7 particles with the Riesz repulsion 1/r⁶ in a periodic 3D cell

7 identical classical particles lie in a periodic cell of volume 7, which is a right prism over a 60° rhombus, with c/a = √(8/3). They and their images interact by v(r) = 1/r⁶. Enclose e₀, the least value of the energy per particle e.

Bounds, including those on the frustration, are rounded outwards (lower ones down, upper ones up). Gaps come from the printed bounds.

The edges are 1.704, 1.704, 2.783, and the wave exp(2πik·x) with indices (n₁ n₂ n₃) has k² = q/69.705, where q = 32n₁² + 32n₂² + 9n₃² − 32n₁n₂. Take Ewald's split v = s + w with s = ∫ exp(−τr²) τ² dτ/Γ(3) over τ > π, and let a hat denote the Fourier transform. Then e = b + ½ Σ s(r) + ½ Σ m ŵ(k). The first sum is over a particle's partners and images, averaged over particles, and the second over k ≠ 0, with m = |Σ exp(2πik·x)|²/49. The constant is b = [ŵ(0) − w(0)]/2 = 2.584. Both sums are nonnegative, so e₀ ≥ 2.58.

A Bravais lattice fits if its reciprocal basis has integer indices with determinant ±7. The best found are:
basis | q | first three r (partners) | ½ Σ s | ½ Σ m ŵ | e, at most
(1 0 2) (0 1 2) (2 1 −1) | 68, 68, 105 | 0.932 (2), 1.133 (4), 1.184 (4) | 1.127 | 0.367 | 4.08
(1 0 1) (1 2 0) (0 1 3) | 41, 96, 113 | 0.9 (2), 0.964 (4), 1.326 (2) | 2.13 | 0.71 | 5.43
(1 0 1) (0 1 2) (1 2 −2) | 41, 68, 132 | 0.757 (2), 1.023 (2), 1.184 (2) | 4.304 | 0.813 | 7.71
(1 0 0) (0 1 3) (1 2 −1) | 32, 113, 105 | 0.832 (4), 1.052 (2), 1.288 (2) | 4.08 | 1.13 | 7.80
None of 304 numerical descents beats the first.

Following Delsarte and Yudin, move a function g(x) = Σ g_k cos(2πk·x)/7 from the first sum to the second. Both stay nonnegative if g lies below s summed over images and g_k ≥ −ŵ(k), and the bound rises by [g₀ − g(0)]/2. Linear programs find g, and Taylor bounds on boxes prove the inequality. Gaps are relative to the 1.50 between b and the upper bound. Unused waves have g_k = 0, so their ½ Σ m ŵ is dropped, which is listed for the best trial on the same scale. The relaxed (dual) optimum can give an unused wave an impossible m ≤ −0.002, and the first with k² < 5.5 is named.
q up to | waves | lower bound | gap | dropped | violated | seconds
9 | 2 | 2.89 | 79% | 24% | m(1 1 0) = −0.26 | 0.3
41 | 22 | 3.37 | 47% | 24% | m(0 0 3) = −0.31 | 0.4
81 | 36 | 3.61 | 31% | 5.9% | m(2 2 0) = −0.15 | 0.3
164 | 110 | 3.77 | 21% | under 0.1% | m(1 1 4) = −0.023 | 0.4
240 | 196 | 3.80 | 19% | under 0.1% | m(2 1 5) = −0.052 | 0.4
324 | 312 | 3.80 | 19% | under 0.1% | – | 0.2
So 3.80 ≤ e₀ ≤ 4.08.

Some waves of the best certificate, with m averaged over those related by symmetry (uncertified; 0 means zero within the solvers' tolerance):
indices | number | q | k | ŵ | ŵ + g_k | m, relaxed | m, trial
(0 0 1) | 2 | 9 | 0.359 | 4.78 | 7.28 | 0 | 0
(1 1 0) | 6 | 32 | 0.678 | 1.07 | 1.44 | 0 | 0
(0 0 2) | 2 | 36 | 0.719 | 0.844 | 1.20 | 0 | 0
(1 1 1) | 12 | 41 | 0.767 | 0.630 | 0.715 | 0 | 0
(1 1 2) | 12 | 68 | 0.988 | 0.139 | 0 | 0.26 | 0.33
(0 0 3) | 2 | 81 | 1.078 | 0.0693 | 0 | 0.042 | 0
(2 1 0) | 6 | 96 | 1.174 | 0.0314 | 0 | 0.64 | 0.33
(2 1 1) | 12 | 105 | 1.227 | 0.0197 | 0 | 0.22 | 0.33
(1 1 3) | 12 | 113 | 1.273 | 0.0130 | 0 | 0.31 | 0.17
(1 1 4) | 12 | 176 | 1.589 | 0.000544 | 0.025 | 0 | 0.17
Over all waves, and from unrounded values, the trial's ½ Σ (ŵ + g_k) m is 9% of the gap, with 9% from (1 1 4), and its pairs' s − g is the rest.

The infinite fcc crystal has e = 3.613. This cell provably frustrates it, by between 0.18 and 0.47 per particle.